Temple and Lehmann bounds for the Yukawa (Debye–Hückel) potential in the s wave

In the continuum in three dimensions, H = −½∇² + V(r) in atomic units, with V(r) = −e^(−r)/r. Bound the lowest level E with ℓ = 0, using N-term polynomials in r times r e^(−0.5r) or in r² times r e^(−0.02r²) as reduced radial functions. Errors are relative to the binding energy.

Bounds are rounded outwards (lower ones down, upper ones up). Errors and the gap come from the printed numbers.

Temple's bound, E ≥ ⟨H⟩ − σ²/(ρ − ⟨H⟩) with σ² = ⟨H²⟩ − ⟨H⟩², follows from (H − E)(H − ρ) ≥ 0. It needs a ρ above ⟨H⟩ and no higher than the rest of this sector's spectrum. Bargmann's limit on the number of levels, ∫ r max(−V, 0) dr/0.5 ≈ 2.000, doesn't exclude a second one, but a validated node count does, so ρ = 0. For reference, node counting gives −0.0102858 < E < −0.0102857. The tables give the N-term Ritz upper bound, that state's variance and Temple bound, and Lehmann's lower bound. Brackets give errors from the middle of the node count's interval.

For u = r e^(−0.5r), Hu/u = 0.5/r − 0.125 − e^(−r)/r. ⟨1/r⟩ = 1/2 = 0.5 and ⟨e^(−r)/r⟩ = 1/8 = 0.125, so ⟨H⟩ ≈ 0.000000000. The square is 0.25/r² − 0.125/r + 0.015625 − e^(−r)/r² + 0.25e^(−r)/r + e^(−2r)/r², so ⟨H²⟩ ≈ 0.125000 − 0.062500 + 0.015625 − 0.250000 + 0.031250 + 0.166667 ≈ 0.02604 and σ² ≈ 0.02604. As ⟨H⟩ isn't below ρ, there is no lower bound yet.
With u normalized and ru added, the matrices of 1, H and H² are S ≈ [[1, 3], [3, 12]], H ≈ [[0, 0], [0, 0.3125]] and G ≈ [[0.0260417, 0.0711806], [0.0711806, 0.271412]]. From the unrounded entries, Ritz's equation is λ² − 0.104167λ ≈ 0.
N | Ritz | its σ² | its Temple bound | Lehmann
1 | 0.0000 (100%) | 0.0260 | none | none
2 | 0.0000 (100%) | 0.0260 | none | none
3 | −0.00915 (11%) | 0.00769 | −0.850 (8160%) | −0.470 (4470%)
4 | −0.009267 (9.9%) | 0.006361 | −0.696 (6670%) | −0.308 (2890%)
6 | −0.01015 (1.3%) | 0.00143 | −0.152 (1380%) | −0.0390 (279%)
8 | −0.010266 (0.19%) | 0.000322 | −0.0417 (305%) | −0.0149 (45%)
At N = 8 (40 ms), the Ritz state's innermost 1% of probability carries 91% of σ², and its outermost 1% carries under 1%.

For u = r e^(−0.02r²), Hu/u = 0.06 − 0.0008r² − e^(−r)/r. ⟨r²⟩ = 75/2 = 37.5 and ⟨e^(−r)/r⟩ ≈ 0.0148695, so ⟨H⟩ ≈ 0.0151305. The square is 0.0036 − 0.000096r² + 0.00000064r⁴ − 0.12e^(−r)/r + 0.0016r e^(−r) + e^(−2r)/r², so ⟨H²⟩ ≈ 0.003600 − 0.003600 + 0.001500 − 0.001784 + 0.000096 + 0.008856 ≈ 0.008668 and σ² ≈ 0.008439. As ⟨H⟩ isn't below ρ, there is no lower bound yet.
Adding r²u gives S ≈ [[1, 37.5], [37.5, 2343.75]], H ≈ [[0.0151305, 0.314988], [0.314988, 50.8748]] and G ≈ [[0.00866805, 0.0189971], [0.0189971, 3.71667]]. From the unrounded entries, Ritz's equation is λ² − 0.0668937λ + 0.000715247 ≈ 0.
N | Ritz | its σ² | its Temple bound | Lehmann
1 | 0.0152 (248%) | 0.00844 | none | none
2 | 0.0134 (230%) | 0.00469 | none | none
3 | 0.0071 (169%) | 0.00610 | none | none
4 | 0.0069 (167%) | 0.00482 | none | none
6 | 0.0043 (142%) | 0.00538 | none | none
8 | 0.0029 (128%) | 0.00622 | none | none
At N = 8 (1.2 s), the Ritz state's innermost 1% of probability carries 92% of σ², and its outermost 1% carries under 1%.

With ρ = 0, the tables give at best −0.0149 ≤ E ≤ −0.010266, a gap of 45%.